The second light-hole miniband of a GaAs/AlGaAs superlattice with three layers in 19.5 nm

At zero in-plane momentum, a light hole's envelope u(z) has H = −(d/dz) p (d/dz) + V, with p = (38.1/m) meV nm² for a relative mass m. These model layers repeat without end:

layer | material | d (nm) | V (meV) | m
1 | Al0.2Ga0.8As | 2.5 | 100 | 0.11
2 | GaAs | 12 | 0 | 0.09
3 | Al0.1Ga0.9As | 5 | 50 | 0.1

Enclose miniband 2 for all Bloch vectors, in meV.

All bounds are rounded outwards (lower ones down, upper ones up). Widths, gaps and percentages come from the printed bounds.

A free (Neumann) cut lets u jump, so it can only lower the levels. A hard (Dirichlet) one forces u = 0, and can only raise them. Neither leaves any dependence on the Bloch vector. Cutting all three interfaces leaves boxes with levels V + p(jπ/d)², from j = 0 if free and j = 1 if hard. Here p ≈ 346.4, 423.3, 381.0 and pπ²/d² ≈ 547.0, 29.01, 150.4. Rounded outwards, the free levels start 0, 29, 50 and the hard ones 30, 117, 201.

Each level is certified by a count. A layer's solution with end values u and w gives ⟨H − E⟩ = a(u² + w²) − 2buw, where q = √(|E − V|/p), a = pq cot qd and b = pq/sin qd (hyperbolic if E < V). Adding these forms gives an exact Schur complement, a cyclic matrix in which neighbouring interfaces couple by −b (the last by +b if u is antiperiodic). So the levels below E number Σ ⌊qd/π⌋, over layers with E > V, plus that matrix's negative pivots (Wittrick–Williams).

By Floquet theory the bottom of miniband 2 is the second antiperiodic level. At E = 45.9, with p and q unrounded in the later columns:

layer | E − V | q | qd | a | b
1 | −54.1 | 0.3952 | 0.988 | 180.94 | 118.33
2 | 45.9 | 0.3293 | 3.951 | 132.76 | −192.50
3 | −4.1 | 0.1037 | 0.519 | 82.91 | 72.89

From the interface before layer 1, the diagonal is 263.85, 313.70, 215.67 and the corner entry 72.89. These rounded entries have pivots 264, 261, 0.97, of the same signs as the exact ones, so the count is 1 + 0 = 1 and the bottom is above 45.9.

The top of miniband 2 is the second periodic level. At E = 56.5:

layer | E − V | q | qd | a | b
1 | −43.5 | 0.3544 | 0.886 | 173.03 | 121.95
2 | 56.5 | 0.3653 | 4.384 | 52.71 | −163.39
3 | 6.5 | 0.1306 | 0.653 | 65.05 | 81.90

From the interface before layer 1, the diagonal is 238.08, 225.74, 117.76 and the corner entry −81.90. These rounded entries have pivots 238, 163, −0.74, of the same signs as the exact ones, so the count is 1 + 1 = 2 and the top is below 56.5.

Bisecting on the same count gives the levels for each choice of cut:

cut at | bottom ≥ | top ≤ | excess over the last row's width | time
every interface | 29 | 117 | 741% | –
middle of layer 1 only | 45.0 | 58.9 | 33% | 37 ms on average
middle of layer 2 only | 15.1 | 59.3 | 323% | –
middle of layer 3 only | 44.8 | 60.3 | 48% | –
no cut | 45.98 | 56.44 | – | 24 ms

The free cut in layer 1 loses about 0.98 at the bottom. Adding γu² just after it and subtracting γu² just before it changes nothing in the uncut crystal, but makes the bound 45.73 at γ = 20, 45.98 at γ = 39 and 44.43 at γ = 78 meV nm. These γ are chosen from the uncut crystal's edge state, as about half, once and twice its p(du/dz)/u ≈ 39.2 there.

With no cut, the bottom is also at most 45.99 and the top at least 56.43, so the width lies in [10.44, 10.46]. Miniband 1 ends in [14.47, 14.48], so the gap below lies in [31.50, 31.52]. Miniband 3 starts in [83.83, 83.84], so the gap above lies in [27.39, 27.41].